Bose–Bose mixture on the trellis lattice at filling 1/4 + 1/4

Each site of the infinite trellis lattice (the 3.3.3.4.4 tiling, of ladders joined by zigzag bonds) holds any number of bosons a and b, with n = n_a + n_b. A site has 2 leg bonds, 1 rung bond and 2 zigzag bonds.
H = −Σ_leg K_ij − 3 Σ_rung K_ij − ½ Σ_zigzag K_ij + Σ u_i, with K_ij = a_i†a_j + b_i†b_j + h.c. and u = 2n_a(n_a − 1) + 2n_b(n_b − 1) − 2n_a n_b.
Bound e, the lowest energy per site at mean density ⟨n_a⟩ = 1/4 and ⟨n_b⟩ = 1/4.

Bounds and percentage ranges are rounded outwards (lower ends down, upper ends up). Gaps and other percentages come from the printed numbers.

Anderson's bound writes H as a sum of overlapping cluster Hamiltonians h, each at least its lowest level. A chemical potential handles the density: replacing u by v = u + 6.52n shifts e by 3.26. Each h conserves N = Σ n, so small N can be diagonalized (levels at or near the minimum are rounded down, to certified floors). For the tail of large N, h is bounded by a sum of one-site floors, since ±K_ij ≤ n_i + n_j, and minimizing over the composition gives u ≥ ½n² − 2n.
A leg bond has h = −K₁₂ + (1/6)(v₁ + v₂). On |a, b⟩, |ab, 0⟩ (symmetrized) it is [163/75, −2; −2, 1.84]. For N = 0…5 the lowest levels, with their (N_a, N_b), are 0, 0.087 (1, 0), −0.0003 (1, 1), 0.222 (2, 1), 0.275 (2, 2), 0.648 (3, 2). For whole n the floor is (1/12)n² − (37/150)n ≥ 0.2n − 0.59 on each end, so h ≥ 0.2N − 1.18, which is at least 0.02 from N = 6 on.
A rung bond has 3 times the h of a leg bond.
A zigzag bond has 1/2 times the h of a leg bond.
So e ≥ −3.26 − 0.0003 + 1/2 × (−0.0009) − 0.0002 ≥ −3.261.

Trial states bound e from above. The best Gutzwiller product of one-site states that was found has probabilities P(0), P(1), … ≈ 0.603, 0.308, 0.077, 0.011, 0.001, <0.001, … with |⟨a⟩| = 0.50 and |⟨b⟩| = 0.50. From its unrounded amplitudes, on-site energy −0.009 and hopping −2.9418 give e ≤ −2.950. Products of clusters of 2 sites, holding all the rung bonds, give −2.965.

In the table, a cluster's bonds first have equal weights within a class, each with its share of its ends. Then each u, n_a, n_b and bond gets its own weight. The chemical potential is optimized for every entry. Sectors up to the listed N (lower for a row's smaller clusters) are certified one by one, on symmetric states, which hold the lowest level by Perron–Frobenius. An asterisk means that the tail's floor is reached, so a higher N could do better. Gaps from the reweighted bounds to −2.965 are relative to T = 2.94, the size of the hopping energy in the cluster product.
clusters | sites | N ≤ | states in the largest sector | e ≥ (equal) | e ≥ (reweighted) | gap | seconds
bonds | 2, 2, 2 | 18 | 50 | −3.261 | −3.261 | 10% | 3
pairs of adjacent bonds of one class + rung bonds | 3, 3, 2 | 12 | 400 | −3.261 | −3.194 | 7.8% | 7
triangles + rung bonds | 3, 2 | 15 | 820 | −3.261 | −3.194* | 7.8% | 9
4-rings + zigzag bonds | 4, 2 | 15 | 4950 | −3.180 | −3.143 | 6.1% | 14
two triangles on one bond + rung bonds | 4, 2 | 15 | 9900 | −3.261 | −3.157 | 6.5% | 39

Once averaged over the lattice's symmetries, a state has the same ⟨n⟩, ⟨u⟩ and ⟨K⟩ throughout each class, and reweighting exploits that. The optimum of the equally weighted 4-rings + zigzag bonds has these uncertified averages:
part | averages | its best share of the class's u or K
α: 4 sites of degree 2 | ⟨n⟩ = 0.40, ⟨u⟩ = −0.12 | 1.00
2 leg bonds α–α | ⟨K⟩ = 0.79 | 1.00
2 rung bonds α–α | ⟨K⟩ = 0.79 | 1.00
β: 2 sites of degree 1 | ⟨n⟩ = 1.00, ⟨u⟩ = −0.54 | <0.01
1 zigzag bond β–β | ⟨K⟩ = 1.99 | 1.00
After reweighting, ⟨u⟩ = −0.25 to −0.16 on sites, ⟨K⟩ = 0.99 on leg bonds, ⟨K⟩ = 0.99 on rung bonds and ⟨K⟩ = 1.00 on zigzag bonds. Leaving the weights of n or of u unoptimized gives −3.144 or −3.160. With all weights free, also making equivalent sites agree on every P(n) up to n = 4 adds nothing visible. Thus −3.143 ≤ e ≤ −2.965, and the Gutzwiller bound is too high by 0.51% to 6.6% of T.

With the hopping scaled by s, using reweighted pairs of adjacent bonds of one class + rung bonds:
s | e ≥ | Gutzwiller e ≤
1/4 | −1.003 | −0.818
1/2 | −1.720 | −1.499
3/4 | −2.453 | −2.219
5/4 | −3.938 | −3.688
3/2 | −4.684 | −4.429
2 | −6.180 | −5.918
As e is concave in s, the true hopping energy at s = 1 is at least (−6.18 + 2.965)/1 = −3.215 and at most (−2.965 + 1.003)/0.75 = −2.616.